The Neumann gap of a polyomino of 24 squares

A B C · · · ·
· D E F G H I
J K L M N O P
· Q R S T · ·
U V W · X · ·

With ∂ψ/∂n = 0 on the boundary of these 24 unit squares, the continuum −∇² has λ₁ = 0. Bound λ₂. Where is its eigenfunction steepest?

Bounds are rounded outwards (lower ones down, upper ones up). Widths come from the printed bounds.

Let m be the mean of ψ on a square. Over adjacent pairs, Σ(m − m′)² ≤ ∫|∇ψ|², and the variance within the squares is at most ∫|∇ψ|²/π². Adding the variances between and within them gives 1/λ₂ ≤ 1/a + 1/π², where a is the gap of the squares' graph Laplacian.

Dropping BD, DK, FM, GN, HO, IP, QR, RS, ST and VW leaves a tree. Join every pair of squares by its path. By Cauchy–Schwarz, 24/a is at most the largest total length of the paths through one link.

link | smaller side | sizes | each side's summed distances to it | total length
EL | ABCDEFGHI | 9, 15 | 17, 34 | 9×15 + 15×17 + 9×34 = 696
LM | MNOPSTX | 7, 17 | 12, 41 | 7×17 + 17×12 + 7×41 = 610
MN | NOPTX | 5, 19 | 6, 59 | 5×19 + 19×6 + 5×59 = 504
KL | JKQUV | 5, 19 | 7, 48 | 5×19 + 19×7 + 5×48 = 468
EF | FGHI | 4, 20 | 6, 56 | 4×20 + 20×6 + 4×56 = 424
FG | GHI | 3, 21 | 3, 76 | 3×21 + 21×3 + 3×76 = 354
KQ | QUV | 3, 21 | 3, 68 | 3×21 + 21×3 + 3×68 = 330
CE | ABC | 3, 21 | 3, 60 | 3×21 + 21×3 + 3×60 = 306
GH | HI | 2, 22 | 1, 97 | 2×22 + 22×1 + 2×97 = 260
QV | UV | 2, 22 | 1, 89 | 2×22 + 22×1 + 2×89 = 244
BC | AB | 2, 22 | 1, 81 | 2×22 + 22×1 + 2×81 = 228
NO | OP | 2, 22 | 1, 81 | 2×22 + 22×1 + 2×81 = 228
NT | TX | 2, 22 | 1, 81 | 2×22 + 22×1 + 2×81 = 228
LR | RW | 2, 22 | 1, 57 | 2×22 + 22×1 + 2×57 = 180
HI | I | 1, 23 | 0, 119 | 23 + 119 = 142
UV | U | 1, 23 | 0, 111 | 23 + 111 = 134
AB | A | 1, 23 | 0, 103 | 23 + 103 = 126
OP | P | 1, 23 | 0, 103 | 23 + 103 = 126
TX | X | 1, 23 | 0, 103 | 23 + 103 = 126
RW | W | 1, 23 | 0, 79 | 23 + 79 = 102
JK | J | 1, 23 | 0, 73 | 23 + 73 = 96
MS | S | 1, 23 | 0, 69 | 23 + 69 = 92
DE | D | 1, 23 | 0, 65 | 23 + 65 = 88

So a ≥ 1/29 and λ₂ ≥ 0.0343. The full Laplacian has the diagonal (1, 3, 2, 3, 4, 3, 3, 3, 2, 1, 4, 4, 4, 4, 3, 2, 3, 4, 3, 3, 1, 3, 2, 1). With 0.182 taken off it, the pivots are 0.818, 1.60, 1.19, 1.86, 1.73, 2.24, 2.37, 2.40, 1.40, 0.818, 1.55, 1.34, 1.34, 1.46, 0.617, −3.30, 2.54, 3.48, 2.75, 2.36, 0.818, 1.07, 0.282, 0.0060. Only P's is negative, so a > 0.182 and λ₂ ≥ 0.178. From above, try a bilinear ψ with these corner values:

−13 −12 −10  −9   ·   ·   ·   ·
−14 −12  −9  −4   7  16  22  24
−12 −11  −8  −2   6  15  21  24
−12 −11  −8  −2   5  12  21  24
−14 −12 −10  −5   6   8   ·   ·
−14 −13 −10  −9   8   8   ·   ·

Summed from A to X, ∫|∇ψ|² = (16 + 40 + 124 + 60 + 196 + 552 + 492 + 222 + 40 + 6 + 54 + 216 + 340 + 412 + 360 + 54 + 52 + 220 + 508 + 160 + 16 + 40 + 94 + 16)/6 = 715, ∫ψ² = (5860 + 4180 + 2362 + 3630 + 1288 + 384 + 4602 + 12432 + 18652 + 4764 + 3276 + 1008 + 280 + 3454 + 10890 + 18252 + 3808 + 1516 + 286 + 2236 + 6328 + 4576 + 2644 + 2032)/36 = 9895/3 and ∫ψ = −3/2. Without its mean, ψ gives λ₂ ≤ 0.217. On triangles of diameter h, Crouzeix–Raviart elements with Liu's correction, and conforming linear ones, give these lower and upper bounds:

h | edges | lower | upper | width/upper | time
1 | 159 | 0.191 | 0.217 | 12% | 10 ms
1/2 | 606 | 0.1980 | 0.2077 | 4.7% | 20 ms
1/4 | 2364 | 0.2008 | 0.2045 | 1.8% | 50 ms
1/8 | 9336 | 0.2018 | 0.2034 | 0.79% | 0.4 s (also bounding λ₃ to λ₆)

As the last mesh also gives λ₃ ≥ 0.321, the level is simple. An accurate trial state spends these percentages of its kinetic energy in each square, uncertified:

<1  1  2  ·  ·  ·  ·
 ·  1  6 12 10  6  1
<1  2  5  9 10  8  1
 ·  2  6 10  4  ·  ·
 1  1  2  · <1  ·  ·

F, G and S take 32% of it, on 13% of the area.